Bose–Hubbard model on the dice lattice at filling 2

Each site of the infinite dice lattice (a triangular array of A sites, with a B site in every triangle joined to its corners) holds any number of bosons, n = b†b. An A site (1/3 of all) has 6 neighbours, and a B site has 3 neighbours.
H = −Σ_⟨ij⟩ K_ij + Σ u_i, with K_ij = b_i†b_j + h.c. and u = 4n(n − 1).
Bound e, the lowest energy per site at mean density ⟨n⟩ = 2.

Bounds and percentage ranges are rounded outwards (lower ends down, upper ends up), and the tail's coefficients down. Gaps and other percentages come from the printed numbers.

Anderson's bound writes H as a sum of overlapping cluster Hamiltonians h, each at least its lowest level. A chemical potential handles the density: replacing u by v = u − 10.4n shifts e by −20.8. Each h conserves N = Σ n, so small N can be diagonalized (levels at or near the minimum are rounded down, to certified floors). For the tail of large N, h is bounded by a sum of one-site floors, since ±K_ij ≤ n_i + n_j.
A bond, from A to B, has h = −K₁₂ + (1/6)v₁ + (1/3)v₂. On |0, 4⟩, |1, 3⟩, |2, 2⟩, |3, 1⟩, |4, 0⟩ it is [32/15, −2, 0, 0, 0; −2, −62/15, −√6, 0, 0; 0, −√6, −6.4, −√6, 0; 0, 0, −√6, −14/3, −2; 0, 0, 0, −2, 16/15]. For N = 0…6 the lowest levels are 0, −3.923, −6.536, −8.282, −9.152, −9.132, −8.232. For whole n the floor is (2/3)n² − 3.4n ≥ 2n − 164/15 on A and (4/3)n² − 5.8n ≥ 2n − 11.4 on B, so h ≥ 2N − 67/3, which is at least −8.3334 from N = 7 on. So e ≥ 20.8 + 2 × (−9.152) ≥ 2.496.

For the star of bonds around an A site, let h be u − 8.89n at the centre, plus the mean of 2u − 17.78n − 6K over its 6 neighbours. For N = 0…17 the lowest levels are 0, −9.771, −15.274, −19.931, −24.089, −27.848, −31.233, −34.233, −36.81, −38.927, −40.594, −41.834, −42.662, −43.0805, −43.0807, −42.653, −41.795, −40.512, and none is below −38.810 from there to N = 21. For whole n the floor is 4n² − 18.89n ≥ 3n − 29.67 on the centre and (4/3)n² − 5.2967n ≥ 3n − 12.8901 on each of 6 tips, so h ≥ 3N − 107.02, which is at least −41.02 from N = 22 on. The stars add up to H with u replaced by u − 8.89n, so e ≥ 17.78 + 1/3 × (−43.0807) ≥ 3.419.

Trial states bound e from above. The best Gutzwiller product of one-site states that was found has probabilities P(0), P(1), … ≈ 0.015, 0.201, 0.462, 0.266, 0.052, 0.004, <0.001, … with |⟨b⟩| = 1.36 on A, and 0.013, 0.257, 0.539, 0.175, 0.015, 0.001, <0.001, … with |⟨b⟩| = 1.23 on B. From its unrounded amplitudes, on-site energy 10.494 and hopping −6.678 give e ≤ 3.816. Products of clusters of 2 and 1 sites, holding 1/6 of the bonds, give 3.795. Those of 4 sites, holding 5/12 of the bonds, give 3.759.

In the table, a cluster's bonds first have equal weights within a class, each with its share of its ends. Then each u, n and bond gets its own weight. The chemical potential is optimized for every entry. Sectors up to the listed N (lower for a row's smaller clusters) are certified one by one, on symmetric states, which hold the lowest level by Perron–Frobenius. Gaps from the reweighted bounds to 3.759 are relative to T = 6.70, the size of the hopping energy in the cluster product.
clusters | sites | N ≤ | states in the largest sector | e ≥ (equal) | e ≥ (reweighted) | gap | seconds
bonds | 2 | 24 | 25 | 2.497 | 2.497 | 19% | 0.1
4-rings | 4 | 14 | 204 | 3.167 | 3.167 | 8.8% | 0.2
two 4-rings on one bond | 6 | 21 | 33176 | 3.335 | 3.366 | 5.9% | 12
stars | 7, 4 | 24 | 3221 | 3.358 | 3.419 | 5.1% | 1

Once averaged over the lattice's symmetries, a state has the same ⟨n⟩, ⟨u⟩ and ⟨K⟩ throughout each class, and reweighting exploits that. The optimum of the equally weighted stars has these uncertified averages:
part | averages | its best share of the class's u or K
α: 1 A site of degree 6 | ⟨n⟩ = 2.16, ⟨u⟩ = 12.96 | 0.99
β: 6 B sites of degree 1 | ⟨n⟩ = 1.97, ⟨u⟩ = 9.56 | 0.99
6 bonds α–β | ⟨K⟩ = 3.49 | 0.99
γ: 1 B site of degree 3 | ⟨n⟩ = 1.88, ⟨u⟩ = 8.66 | 0.01
δ: 3 A sites of degree 1 | ⟨n⟩ = 2.04, ⟨u⟩ = 10.72 | 0.01
3 bonds γ–δ | ⟨K⟩ = 3.36 | 0.01
After reweighting, and leaving out any cluster whose bonds get almost no weight, ⟨u⟩ = 12.70 on A sites, ⟨u⟩ = 9.09 on B sites and ⟨K⟩ = 3.44 on bonds. Leaving the weights of n, of u or of the bonds unoptimized gives 3.371, 3.367 or 3.379. With all weights free, also making equivalent sites agree on every P(n) up to n = 5 adds nothing visible. Thus 3.419 ≤ e ≤ 3.759, and the Gutzwiller bound is too high by 0.85% to 6.0% of T.

With the hopping scaled by s, using reweighted stars:
s | e ≥ | Gutzwiller e ≤ | its largest |⟨b⟩|
1/4 | 7.688 | 7.924 | 0.86
1/2 | 6.586 | 6.880 | 1.23
3/4 | 5.084 | 5.430 | 1.31
5/4 | 1.662 | 2.105 | 1.40
3/2 | −0.157 | 0.328 | 1.42
2 | −3.918 | −3.364 | 1.46
As e is concave in s, the true hopping energy at s = 1 is at least (−3.918 − 3.759)/1 = −7.677 and at most (3.759 − 6.586)/0.5 = −5.654.